The ⁶P terms of g⁷ with Coulomb repulsion in a trap: a test of Hund's first rule by pair counting

Seven electrons occupy the 18 states of one l = 4 shell, without spin–orbit coupling. With n_λ the number of pairs of orbital angular momentum λ,
H = 100 n₀ + 37 n₁ + 25 n₂ − 2 n₃ − 5 n₄ − 21 n₅ − 14 n₆ − 21 n₇ + 26 n₈,
scaled and rounded from Coulomb repulsion between nodeless oscillator orbitals, less its monopole part. Bound E, the lowest of the three ⁶P terms, and compare it with the term that Hund's rules pick.

Bounds are rounded outwards (lower ones down, upper ones up), the certificate's collected terms down, and the distance to Hund's term up. Gaps and percentages come from the printed numbers.

Hund's term ⁸K occurs once and contains the determinant with m = 4, 3, 2, 1, 0, −1, −2 up. That has n₁ = 5/3, n₃ = 35/9, n₅ = 55/9 and n₇ = 28/3, so E(⁸K) ≈ −270.44.

Minimizing ⟨H⟩ over mean n_λ ≥ 0, under conditions that every state obeys, bounds E from below. Of the 21 pairs, spin 5/2 makes Y = n₁ + n₃ + n₅ + n₇ = S(S + 1)/2 + 3·7·5/8 = 35/2 triplets. L = 1 fixes X = 2 n₁ + 6 n₂ + 12 n₃ + 20 n₄ + 30 n₅ + 42 n₆ + 56 n₇ + 72 n₈ at 2 + 7·5·20 = 702. So E ≥ −416.5, at n₅ = 425/26, n₆ = 7/2 and n₇ = 15/13. The squares of the charge and spin multipoles of rank k ≤ 8 can't be negative: G_k = 7 + 2 Σ R_k n_λ ≥ 0 and G′_k = 21 + 2 (Σ_(λ odd) − 3 Σ_(λ even)) R_k n_λ ≥ 0, with the 6j symbol R_k = 9(−1)^λ{4 4 λ; 4 4 k}. With v particles unpaired (the seniority), the quasi-spin Casimir gives n₀ = (7 − v)(13 − v)/36. Only v = 7 occurs here, so n₀ = 0.

Each step imposes the violated condition that raises the bound most. Bounds come from the unrounded minima.
1. G₂ = 7 + (1540 n₀ + 1309 n₁ + 883 n₂ + 334 n₃ − 230 n₄ − 665 n₅ − 791 n₆ − 392 n₇ + 784 n₈)/770 is −11.3 there. Imposing G₂ ≥ 0 gives E ≥ −290.2, at n₃ ≈ 4.99, n₄ = 7/2, n₅ ≈ 4.94 and n₇ ≈ 7.57. In its place, G₆ (which was −5.4) would give −359.9 and G₅ (which was −0.13) would give −414.8.
2. G₄ = 7 + (2002 n₀ + 1001 n₁ − 299 n₂ − 949 n₃ − 467 n₄ + 581 n₅ + 721 n₆ − 784 n₇ + 196 n₈)/1001 is −2.43 there. Imposing G₄ ≥ 0 gives E ≥ −278.6, at n₂ = 85/72, n₃ = 329/88, n₄ = 167/72, n₅ ≈ 6.42 and n₇ ≈ 7.34.
Now all 16 hold. For a certificate, subtract the conditions with rounded multipliers, collect terms, and give all 21 pairs the lowest coefficient:
H ≥ H − 20 G₂ − 4.8 G₄ + 9.5 (Y − 35/2) + 0.021 (X − 702)
≥ −354.592 + 50.400 n₀ + 7.742 n₁ + 3.624 n₂ + 3.627 n₃ + 3.633 n₄ + 3.616 n₅ + 3.970 n₆ + 3.617 n₇ + 6.208 n₈
≥ −354.592 + 21·3.616 ≥ −278.7. The unrounded certificate, which isn't printed, proves the stronger −278.6.

The best ⁶P vector in 61 determinants, with n_λ ≈ 0, 1.79, 0.28, 4.10, 0.99, 4.65, 2.08, 6.96, 0.16, gives E ≤ −208.6. Its excess of 70.1 over −278.7 comes from the certificate's terms (multiplier times value in the unrounded state), led by 20·2.32 for G₂ (66%), 4.8·3.13 for G₄ (21%) and 4.126·1.79 for n₁ (11%). The linear program (3 ms) leaves a gap of 113% of 61.9, that vector's distance to ⁸K. For O cubic in the fermion operators, O†O + OO† ≥ 0 has no three-body part. These T1 and T2 conditions (0.1 s) raise the bound to −248.8 (gap 65%).
So 21.6 ≤ E − E(⁸K) ≤ 61.9, with the lower bound from the run with T1 and T2, whose own certificate isn't printed. The ⁶P terms obey Hund's first rule, though the linear program alone can't show it.

Lower and upper bounds on the lowest term of each of these types, measured from ⁸K:
term | how many | linear program | + T1, T2 | at most
⁶S | 1 | 13.1 | 49.2 | 119.9
⁶P | 3 | −8.2 | 21.6 | 61.9
⁶D | 5 | −8.3 | 19.6 | 54.9
⁶F | 6 | −8.4 | 17.8 | 45.8
⁶G | 7 | −8.6 | 16.0 | 43.4
⁶H | 7 | −8.8 | 13.9 | 34.2
⁶I | 7 | −9.1 | 11.5 | 38.0
⁶K | 6 | −9.4 | 8.8 | 48.1
⁶L | 5 | −9.7 | 8.8 | 40.1